# A lower bound from separate bonds, with squares for the couplings between them: 8 electrons in 6 orbitals of methylglyoxal with its C4–H9 bond stretched to 2.15 Å

Methylglyoxal (C₃H₄O₂, SMILES CC(=O)C=O, with its heavy atoms numbered from the left), with its C4–H9 bond stretched from 1.11 to 2.15 Å. Bond lengths in Å: C4–O5 1.20. We keep 8 electrons in 6 atom-centred combinations of RHF/6-31G orbitals, and freeze the other 30. They are 1 = p(C4), 2 = p(O5), 3 = p′(O5), 4 = p(O3), 5 = sp(C4→H9), 6 = s(H9). Only the Coulomb integrals (pp|qq) and the larger exchange integrals (pq|pq) are kept, and the mean field of the others is included in h. Off-diagonal elements of h that are smaller than 20 millihartree are dropped.

H = Σ h_pq E_pq + ½ Σ (pq|rs) (E_pq E_rs − δ_qr E_ps), where E_pq = a†_p↑ a_q↑ + a†_p↓ a_q↓. It is defined by these rounded integrals, in units of 10 millihartree, with h_pq = h_qp and (pq|rs) = (qp|rs) = (rs|pq). Any others are zero.
h11 = −277, h22 = −331, h33 = −332, h44 = −239, h55 = −282, h66 = −192, h12 = −18, h34 = −2, h35 = 14, h36 = −3, h45 = −2, h56 = −10
(11|11) = 64, (11|22) = 37, (11|33) = 36, (11|44) = 23, (11|55) = 57, (11|66) = 25, (22|22) = 82, (22|33) = 73, (22|44) = 16, (22|55) = 34, (22|66) = 18, (33|33) = 79, (33|44) = 16, (33|55) = 34, (33|66) = 18, (44|44) = 76, (44|55) = 22, (44|66) = 18, (55|55) = 67, (55|66) = 30, (66|66) = 62
(15|15) = 5, (23|23) = 4

Proved bounds are rounded outwards, the gaps between them come from the printed numbers, and a number after “at most” is rounded up. Means, estimates and other approximate numbers below are rounded one at a time, so a list of them can miss its exact total in the last digit, and one that shows as zero may just be small. The bounds and gains that are used to compare choices come from unrounded coefficients, so a proof with rounded ones can differ from them. Choices that are combined are tuned again together, so their gains do not simply add.

The aim is to bound the lowest energy E of 8 electrons from below, while solving nothing larger than two orbitals. Write E12 for E_pq with p = 1 and q = 2, n1 = E11, T12 = E12 + E21, d1 = n1 (n1 − 1)/2 for double occupation, and |X|² = X†X.

An exchange integral K = (pq|pq) contributes −½ K n_p n_q − 2K S_p·S_q + K P_pq to H, where S_p is the spin in orbital p and P_pq = (E_pq² + E_qp²)/2 moves a pair. Between fragments, count its first term as part of the Coulomb repulsion.

## Choosing the fragments

Keep together pairs of orbitals that form bonds in the Hartree–Fock state, and give each fragment the number of electrons that it has there, rounded:
A: orbitals 1 and 2, joined by h12 = −18, with two electrons
B: orbital 3, with two electrons
C: orbital 4, with two electrons
F: orbitals 5 and 6, joined by h56 = −10, with two electrons
Solving each bond in the mean field of the rest gives occupations near m = (0.8, 1.2, 2, 2, 1, 1). The potential that these put on each orbital from the other fragments is (197.5, 226, 198, 109.6, 196.4, 113.6). Measure each fragment's excess of electrons Q, and each bond's dipole D, from them:
QA = n1 + n2 − 2, QB = n3 − 2, QC = n4 − 2, QF = n5 + n6 − 2
DA = (n1 − n2)/2 + 0.2, DF = (n5 − n6)/2

Then, with the mean field's double counting as the constant,
H = −677.2 + HA + HB + HC + HF + W − 2 T34 + 14 T35 − 3 T36 − 2 T45 − 10 S1·S5 + 5 P15 − 8 S2·S3 + 4 P23
HA = −79.5 n1 − 105 n2 + 64 d1 + 82 d2 + 37 n1 n2 − 18 T12
HB = −134 n3 + 79 d3
HC = −129.4 n4 + 76 d4
HF = −85.6 n5 − 78.4 n6 + 67 d5 + 62 d6 + 30 n5 n6 − 10 T56
W = 53.5 QA QB + 19.5 QA QC + 32.875 QA QF + 22.75 QA DF + 16 QB QC + 26 QB QF − 35 QB DA + 16 QB DF + 20 QC QF + 7 QC DA + 4 QC DF + 13.75 QF DA + 13.5 DA DF

## A trial state

Each bond's lowest singlet comes from a 3 × 3 matrix. With the electrons created in the order of their orbitals, up before down, the fragments' states are close to
φA = 23|20⟩ + 50|↑↓⟩ − 50|↓↑⟩ + 42|02⟩, with ⟨HA⟩ ≈ −171.06 and ⟨DA²⟩ ≈ 0.29
φB = |2⟩, with ⟨HB⟩ ≈ −189.00
φC = |2⟩, with ⟨HC⟩ ≈ −182.80
φF = 25|20⟩ + 50|↑↓⟩ − 50|↓↑⟩ + 21|02⟩, with ⟨HF⟩ ≈ −143.25 and ⟨DF²⟩ ≈ 0.18
From the unrounded means, their product Φ has an energy of about −1363.29. Mixing in a little of what the couplings do to it, in amounts that are tuned numerically with the whole of H, gives
ψ = (1 − 0.1 DA DF − 0.31 E53 + 0.04 E54 + 0.06 E63) Φ
and summing exactly over its determinants shows that E ≤ −1369.33.

## A first bound

Each T lies between −2 and 2, so the hops between fragments contribute at least −42. Each P_pq − 2 S_p·S_q is at least −1, as its two parts act on different occupations, so the exchange contributes at least −9. W has only cross terms, and since 2xy ≥ −x² − y², it becomes a sum of squares once enough of each Q² and D² is added. What is added is subtracted from that fragment's Hamiltonian. The amounts are tuned numerically. A Q² costs nothing so long as the fragment still prefers its own number of electrons, but a D² costs its mean value, so the tuning keeps those small.

Completing squares exactly, with the last Q eliminated, confirms that
W + 27.3 QA² + 41.3 QB² + 39.8 QC² + 22.3 QF² + 25.6 DA² + 16.5 DF² ≥ 0.
Subtract from each fragment's Hamiltonian all the terms that were added for it to complete squares, and also μQ, with μ = −11, which changes nothing as the Q add up to zero. Its lowest levels with each number of electrons, rounded down, are then these.

| fragment | 0 | 1 | 2 | 3 | 4 |
| --- | --- | --- | --- | --- | --- |
| A | −132.23 | −157.53 | −180.11 | −171.53 | −163.23 |
| B | −187.20 | −186.30 | −189.00 | none | none |
| C | −181.20 | −180.20 | −182.80 | none | none |
| F | −111.20 | −130.06 | −147.15 | −146.99 | −146.20 |

Adding the lowest of each gives E ≥ −677.2 − 42 − 9 − 180.11 − 189 − 182.8 − 147.15 = −1427.26.

The lower bound is at most 57.93 below the upper bound. Evaluating each nonnegative part in ψ shows where that slack lies.

| part | slack |
| --- | --- |
| the bound on the hops | 31.63 |
| the bound on the exchange | 9.00 |
| the quadratic form | 14.22 |
| fragment A, above its lowest level | 1.73 |
| fragment B, above its lowest level | 0.30 |
| fragment C, above its lowest level | 0.00 |
| fragment F, above its lowest level | 1.04 |
| rounding of the total and of the rows above | 0.01 |

## What to improve

The couplings lower the energy from Φ to ψ by only about 6.04, as they act at second order, while this bound pays for them at first order. The cure is to use squares whose large part gives zero on Φ.

For the hops, it may help to use each bond's bonding and antibonding orbitals, which are nearly full and nearly empty unless the bond is stretched. Name them after the bond, with a star for antibonding. Before normalizing, simple ones are
A = (3, 4) and A* = (4, −3) on orbitals 1 and 2, with ⟨nA*⟩ ≈ 0.10 in φA
F = (1, 1) and F* = (1, −1) on orbitals 5 and 6, with ⟨nF*⟩ ≈ 0.24 in φF
Between the normalized orbitals, the hops are
−2 T(3, 4) + (11/√2) T(3, F) + (17/√2) T(3, F*) − (2/√2) T(4, F) − (2/√2) T(4, F*)

With the best coefficients, better squares would gain this much (computed, not proved).

| better squares for | gain |
| --- | --- |
| the hops as they stand | 22.25 |
| the hops in terms of bonding and antibonding orbitals | 19.93 |
| the exchange | 5.05 |
| the dipoles | 11.90 |

Combined with the exchange and the dipoles, the two ways of treating the hops would gain about 33.12 and 27.22 in all, when tuned together. Treat the hops as they stand, the exchange and the dipoles.

Besides rounding, two things can make a proof fall short: its tuning leaves safety margins, and it doesn't split a coupling between two fragments if either unrounded part would be under a fifth of it.

## Squares for the charge transfer

Let [Q > 0] and [Q < 0] project on too many and too few electrons in the fragment of orbital p. Removing an electron from p either starts from Q > 0 or ends at Q < 0, so, summing over spin,
|α a_p [Q > 0] + τ a_q|²/α + |α′ a_p† [Q < 0] − τ a_q†|²/α′ = τ T_pq + α n_p [Q > 0] + (τ²/α) n_q + α′ (2 − n_p) [Q < 0] + (τ²/α′)(2 − n_q).
The terms with α and α′ act only on ionized fragments, whose levels have room to come down. A hop's coefficient can be split into a part τ for each of its ends, to use the room in both fragments. With tuned values, and rounding up,
−T34 + 0.14(2 − n3) [QB < 0] + 7.5(2 − n4) ≥ 0
−T34 + 7.5(2 − n4) [QC < 0] + 0.14(2 − n3) ≥ 0
14 T35 + 14.8(2 − n3) [QB < 0] + 13.25(2 − n5) ≥ 0
−2 T36 + 1.74(2 − n3) [QB < 0] + 2.31(2 − n6) ≥ 0
−T36 + 2.4 n6 [QF > 0] + 0.42 n3 + 7.3(2 − n6) [QF < 0] + 0.14(2 − n3) ≥ 0
−2 T45 + 16(2 − n4) [QC < 0] + 0.25(2 − n5) ≥ 0

## Squares for the exchange

The spin S_p of one orbital in a bond turns the bond's singlet into its triplet. So does the anti-Hermitian spin current S_pq − S_qp, where S_pq = ½ a_p† σ a_q with σ the Pauli matrices. A combination Y of the two annihilates the singlet if, apart from its sign, the current's coefficient is the covalent amplitude divided by the sum of the ionic ones. Rounding that gives
Y2 = S2 + 0.77(S12 − S21)
Y5 = S5 − 1.09(S56 − S65)

The spin of a filled or empty orbital gives zero on Φ as it is, so there Y_p = S_p. For a spin S_r in another fragment, summing over components, |α Y_p + ½ τ S_r|²/α = τ S_p·S_r + α |Y_p|² + (τ²/4α) S_r², and α can grow until an excited level of p's fragment comes down to its ground state. With tuned values, and rounding up,
−10 S1·S5 + 4.01|Y5|² + 6.24 S1² ≥ 0
−8 S2·S3 + 4.43|Y2|² + 3.62 S3² ≥ 0

Removing a pair from orbital p, with b_p = a_p↓ a_p↑, either starts from Q > 0 in its fragment or ends at Q < −1. With brackets for the projectors on these, and e_p = 1 − n_p + d_p for an empty orbital, the squares |α b_p [Q > 0] + τ b_q|²/α + |α′ b_p† [Q < −1] + τ b_q†|²/α′ give, after rounding up,
5 P15 + 15.8 d5 [QF > 0] + 1.59 d1 + 25 e5 [QF < −1] + e1 ≥ 0
4 P23 + 5.83 e3 [QB < −1] + 2.75 e2 ≥ 0

## Squares for the dispersion

Give half of each product of two dipoles to each of its bonds. The terms of W with a dipole are then Σ D V, where the fields are
VA = −35 QB + 7 QC + 13.75 QF + 6.75 DF
VF = 22.75 QA + 16 QB + 4 QC + 6.75 DA
D doesn't vanish on a bond's state φ, but the anti-Hermitian current E_pq − E_qp excites φ in nearly the same way. So R = D + y (E_pq − E_qp) nearly annihilates it, when y minimizes the length of Rφ:
RA = DA − 0.31(E12 − E21), with ⟨|RA|²⟩ ≈ 0.007 in φA
RF = DF − 0.23(E56 − E65), with ⟨|RF|²⟩ ≈ 0.002 in φF
The current drops out of the cross term of the square w |R + V/2w|² = w |R|² + D V + V²/4w, because it commutes with V. That replaces D V by −V²/4w, a polarization energy, and subtracts w |R|² from the bond's Hamiltonian. So w can grow until that brings one of the bond's other levels down to φ. Tuning all the coefficients together gives w = 37 for A and w = 19.4 for F. What is left of W is its terms with two Q, which we call W′.

## The improved bound

Completing squares exactly, with the last Q eliminated, confirms that
W′ − VA²/148 − VF²/77.6 + 29.8 QA² + 33.9 QB² + 10.4 QC² + 16.2 QF² + 1.8 DA² + 3 DF² ≥ 0.
Subtract from each fragment's Hamiltonian all the terms that were added for it to complete squares, and also μQ, with μ = −11.4, which changes nothing as the Q add up to zero. Its lowest levels with each number of electrons, rounded down, are then these.

| fragment | 0 | 1 | 2 | 3 | 4 |
| --- | --- | --- | --- | --- | --- |
| A | −147.31 | −161.36 | −175.96 | −175.46 | −174.55 |
| B | −198.15 | −199.40 | −189.84 | none | none |
| C | −126.40 | −182.20 | −182.80 | none | none |
| F | −158.82 | −159.86 | −160.32 | −159.78 | −141.60 |

Adding the lowest of each gives E ≥ −677.2 − 175.96 − 199.4 − 182.8 − 160.32 = −1395.68.

The lower bound is at most 26.35 below the upper bound. Evaluating each nonnegative part in ψ shows where that slack lies.

| part | slack |
| --- | --- |
| the squares for T34 | 0.00 |
| the squares for T35 | 4.81 |
| the squares for T36 | 2.07 |
| the squares for T45 | 0.11 |
| the squares for S1·S5 | 3.37 |
| the squares for P15 | 1.71 |
| the squares for S2·S3 | 0.30 |
| the squares for P23 | 0.20 |
| the square with RA | 2.37 |
| the square with RF | 0.28 |
| the quadratic form | 1.26 |
| fragment A, above its lowest level | 0.36 |
| fragment B, above its lowest level | 8.50 |
| fragment C, above its lowest level | 0.00 |
| fragment F, above its lowest level | 1.00 |
| rounding of the total and of the rows above | 0.01 |

## Result

So −1395.68 ≤ E ≤ −1369.33 is proved for this Hamiltonian. The window is 26.35 wide (about 264 millihartree). Diagonalizing in floating point gives E ≈ −1371.30, which isn't part of the proof.

# The same method for 8 electrons in 6 orbitals of methylglyoxal with its C4–H9 bond stretched to 1.30 Å

Methylglyoxal (C₃H₄O₂, SMILES CC(=O)C=O, with its heavy atoms numbered from the left), with its C4–H9 bond stretched from 1.11 to 1.30 Å. Bond lengths in Å: C4–O5 1.20. We keep 8 electrons in 6 atom-centred combinations of RHF/6-31G orbitals, and freeze the other 30. They are 1 = p(C4), 2 = p(O5), 3 = p′(O5), 4 = p(O3), 5 = sp(C4→H9), 6 = s(H9). Only the Coulomb integrals (pp|qq) and the larger exchange integrals (pq|pq) are kept, and the mean field of the others is included in h. Off-diagonal elements of h that are smaller than 20 millihartree are dropped.

H = Σ h_pq E_pq + ½ Σ (pq|rs) (E_pq E_rs − δ_qr E_ps), where E_pq = a†_p↑ a_q↑ + a†_p↓ a_q↓. It is defined by these rounded integrals, in units of 10 millihartree, with h_pq = h_qp and (pq|rs) = (qp|rs) = (rs|pq). Any others are zero.
h11 = −293, h22 = −336, h33 = −337, h44 = −241, h55 = −309, h66 = −233, h12 = −18, h34 = −2, h35 = 14, h36 = −4, h46 = 2, h56 = −30
(11|11) = 64, (11|22) = 37, (11|33) = 36, (11|44) = 23, (11|55) = 62, (11|66) = 34, (22|22) = 82, (22|33) = 72, (22|44) = 16, (22|55) = 35, (22|66) = 23, (33|33) = 78, (33|44) = 16, (33|55) = 35, (33|66) = 23, (44|44) = 76, (44|55) = 23, (44|66) = 20, (55|55) = 79, (55|66) = 45, (66|66) = 76
(15|15) = 7, (23|23) = 4

The aim is to bound the lowest energy E of 8 electrons from below, while solving nothing larger than two orbitals.

## Choosing the fragments

Keep together pairs of orbitals that form bonds in the Hartree–Fock state, and give each fragment the number of electrons that it has there, rounded:
A: orbitals 1 and 2, joined by h12 = −18, with two electrons
B: orbital 3, with two electrons
C: orbital 4, with two electrons
F: orbitals 5 and 6, joined by h56 = −30, with two electrons
Solving each bond in the mean field of the rest gives occupations near m = (0.8, 1.2, 2, 2, 1.1, 0.9). The potential that these put on each orbital from the other fragments is (212.95, 231.2, 204, 112.9, 204.8, 140.8). Measure each fragment's excess of electrons Q, and each bond's dipole D, from them:
QA = n1 + n2 − 2, QB = n3 − 2, QC = n4 − 2, QF = n5 + n6 − 2
DA = (n1 − n2)/2 + 0.2, DF = (n5 − n6)/2 − 0.1

Then, with the mean field's double counting as the constant,
H = −716.8 + HA + HB + HC + HF + W − 2 T34 + 14 T35 − 4 T36 + 2 T46 − 14 S1·S5 + 7 P15 − 8 S2·S3 + 4 P23
HA = −80.05 n1 − 104.8 n2 + 64 d1 + 82 d2 + 37 n1 n2 − 18 T12
HB = −133 n3 + 78 d3
HC = −128.1 n4 + 76 d4
HF = −104.2 n5 − 92.2 n6 + 79 d5 + 76 d6 + 45 n5 n6 − 30 T56
W = 53 QA QB + 19.5 QA QC + 37.625 QA QF + 18.25 QA DF + 16 QB QC + 29 QB QF − 34 QB DA + 12 QB DF + 21.5 QC QF + 7 QC DA + 3 QC DF + 17.25 QF DA + 12.5 DA DF

## A trial state

Each bond's lowest singlet comes from a 3 × 3 matrix. With the electrons created in the order of their orbitals, up before down, the fragments' states are close to
φA = 24|20⟩ + 50|↑↓⟩ − 50|↓↑⟩ + 41|02⟩, with ⟨HA⟩ ≈ −171.30 and ⟨DA²⟩ ≈ 0.29
φB = |2⟩, with ⟨HB⟩ ≈ −188.00
φC = |2⟩, with ⟨HC⟩ ≈ −180.20
φF = 44|20⟩ + 50|↑↓⟩ − 50|↓↑⟩ + 34|02⟩, with ⟨HF⟩ ≈ −197.83 and ⟨DF²⟩ ≈ 0.37
From the unrounded means, their product Φ has an energy of about −1454.13. Mixing in a little of what the couplings do to it, in amounts that are tuned numerically with the whole of H, gives
ψ = (1 − 0.08 DA DF − 0.18 E53 + 0.01 E54 + 0.07 E63 − 0.02 E64) Φ
and summing exactly over its determinants shows that E ≤ −1458.47.

## A first bound

Each T lies between −2 and 2, so the hops between fragments contribute at least −44. Each P_pq − 2 S_p·S_q is at least −1, as its two parts act on different occupations, so the exchange contributes at least −11.

Completing squares exactly, with the last Q eliminated, confirms that
W + 25.3 QA² + 45.9 QB² + 43.9 QC² + 36.4 QF² + 21.3 DA² + 10.6 DF² ≥ 0.
Subtract from each fragment's Hamiltonian all the terms that were added for it to complete squares, and also μQ, with μ = −2, which changes nothing as the Q add up to zero. Its lowest levels with each number of electrons, rounded down, are then these.

| fragment | 0 | 1 | 2 | 3 | 4 |
| --- | --- | --- | --- | --- | --- |
| A | −106.06 | −145.65 | −178.57 | −177.78 | −173.76 |
| B | −187.60 | −180.90 | −188.00 | none | none |
| C | −179.60 | −174.00 | −180.20 | none | none |
| F | −149.71 | −169.77 | −201.95 | −194.46 | −199.51 |

Adding the lowest of each gives E ≥ −716.8 − 44 − 11 − 178.57 − 188 − 180.2 − 201.95 = −1520.52.

The lower bound is at most 62.05 below the upper bound.

| part | slack |
| --- | --- |
| the bound on the hops | 35.88 |
| the bound on the exchange | 11.00 |
| the quadratic form | 13.00 |
| fragment A, above its lowest level | 1.12 |
| fragment B, above its lowest level | 0.39 |
| fragment C, above its lowest level | 0.01 |
| fragment F, above its lowest level | 0.64 |
| rounding of the total and of the rows above | 0.01 |

## What to improve

The couplings lower the energy from Φ to ψ by only about 4.34, as they act at second order, while this bound pays for them at first order.

For the hops, it may help to use each bond's bonding and antibonding orbitals, which are nearly full and nearly empty unless the bond is stretched. Before normalizing, simple ones are
A = (3, 4) and A* = (4, −3) on orbitals 1 and 2, with ⟨nA*⟩ ≈ 0.10 in φA
F = (1, 1) and F* = (1, −1) on orbitals 5 and 6, with ⟨nF*⟩ ≈ 0.04 in φF
Between the normalized orbitals, the hops are
−2 T(3, 4) + (10/√2) T(3, F) + (18/√2) T(3, F*) + (2/√2) T(4, F) − (2/√2) T(4, F*)

With the best coefficients, better squares would gain this much (computed, not proved).

| better squares for | gain |
| --- | --- |
| the hops as they stand | 27.09 |
| the hops in terms of bonding and antibonding orbitals | 29.09 |
| the exchange | 8.42 |
| the dipoles | 10.59 |

Combined with the exchange and the dipoles, the two ways of treating the hops would gain about 41.68 and 42.72 in all, when tuned together. Treat the hops in terms of bonding and antibonding orbitals, the exchange and the dipoles.

## Squares for the hops that Pauli's principle blocks

A hop τ T between two nearly full orbitals p and q can hardly act. Summing over spin, |α a_p† − τ a_q†|²/α = τ T_pq + α (2 − n_p) + (τ²/α)(2 − n_q), in which both new terms nearly vanish on Φ. Between two nearly empty orbitals, use |α a_p + τ a_q|²/α in the same way. With α tuned, and rounding up,
−2 T(3, 4) + 0.41(2 − n3) + 9.8(2 − n4) ≥ 0
(10/√2) T(3, F) + 5.19(2 − n3) + 9.65(2 − nF) ≥ 0
(2/√2) T(4, F) + 5.1(2 − n4) + 0.4(2 − nF) ≥ 0

## Squares for the charge transfer

With tuned values, and rounding up,
(18/√2) T(3, F*) + 21.3 nF* [QF > 0] + 7.61 n3 + 15.2(2 − nF*) [QF < 0] + 10.66(2 − n3) ≥ 0
−(2/√2) T(4, F*) + 9.4(2 − n4) [QC < 0] + 0.22(2 − nF*) ≥ 0

## Squares for the exchange

The spin S_p of one orbital in a bond turns the bond's singlet into its triplet. So does the anti-Hermitian spin current S_pq − S_qp, where S_pq = ½ a_p† σ a_q with σ the Pauli matrices. A combination Y of the two annihilates the singlet if, apart from its sign, the current's coefficient is the covalent amplitude divided by the sum of the ionic ones. Rounding that gives
Y5 = S5 − 0.64(S56 − S65)

With tuned values, and rounding up,
−14 S1·S5 + 7.05|Y5|² + 6.96 S1² ≥ 0
−8 S2·S3 + 4 S3² + 4.01 S2² ≥ 0

Removing a pair from orbital p, with b_p = a_p↓ a_p↑, either starts from Q > 0 in its fragment or ends at Q < −1. With brackets for the projectors on these, and e_p = 1 − n_p + d_p for an empty orbital, the squares |α b_p [Q > 0] + τ b_q|²/α + |α′ b_p† [Q < −1] + τ b_q†|²/α′ give
7 P15 + 11.4 d5 [QF > 0] + 4.3 d1 + 58 e5 [QF < −1] + 0.85 e1 ≥ 0
4 P23 + 15 e3 [QB < −1] + 1.07 e2 ≥ 0

## Squares for the dispersion

The terms of W with a dipole are then Σ D V, where the fields are
VA = −34 QB + 7 QC + 17.25 QF + 6.25 DF
VF = 18.25 QA + 12 QB + 3 QC + 6.25 DA
D doesn't vanish on a bond's state φ, but the anti-Hermitian current E_pq − E_qp excites φ in nearly the same way. So R = D + y (E_pq − E_qp) nearly annihilates it, when y minimizes the length of Rφ:
RA = DA − 0.32(E12 − E21), with ⟨|RA|²⟩ ≈ 0.007 in φA
RF = DF − 0.39(E56 − E65), with ⟨|RF|²⟩ ≈ 0.001 in φF
Tuning all the coefficients together gives w = 37.2 for A and w = 26.3 for F.

## The improved bound

Completing squares exactly, with the last Q eliminated, confirms that
W′ − VA²/148.8 − VF²/105.2 + 28.1 QA² + 33.9 QB² + 18.2 QC² + 17.5 QF² + 1.4 DA² + 3.3 DF² ≥ 0.
Subtract from each fragment's Hamiltonian all the terms that were added for it to complete squares, and also μQ, with μ = −9, which changes nothing as the Q add up to zero. Its lowest levels with each number of electrons, rounded down, are then these.

| fragment | 0 | 1 | 2 | 3 | 4 |
| --- | --- | --- | --- | --- | --- |
| A | −133.87 | −156.61 | −179.16 | −178.78 | −175.95 |
| B | −201.12 | −202.77 | −203.22 | none | none |
| C | −139.40 | −179.60 | −180.20 | none | none |
| F | −197.24 | −199.29 | −199.95 | −199.56 | −164.10 |

Adding the lowest of each gives E ≥ −716.8 − 179.16 − 203.22 − 180.2 − 199.95 = −1479.33.

The lower bound is at most 20.86 below the upper bound.

| part | slack |
| --- | --- |
| the squares for T(3, 4) | 0.00 |
| the squares for T(3, F) | 0.81 |
| the squares for T(3, F*) | 8.45 |
| the squares for T(4, F) | 0.01 |
| the squares for T(4, F*) | 0.32 |
| the squares for S1·S5 | 3.65 |
| the squares for P15 | 0.93 |
| the squares for S2·S3 | 2.24 |
| the squares for P23 | 0.09 |
| the square with RA | 1.42 |
| the square with RF | 0.13 |
| the quadratic form | 1.61 |
| fragment A, above its lowest level | 0.90 |
| fragment B, above its lowest level | 0.03 |
| fragment C, above its lowest level | 0.00 |
| fragment F, above its lowest level | 0.28 |
| rounding of the total and of the rows above | −0.01 |

## Result

So −1479.33 ≤ E ≤ −1458.47 is proved for this Hamiltonian. The window is 20.86 wide (about 209 millihartree). Diagonalizing in floating point gives E ≈ −1459.27, which isn't part of the proof.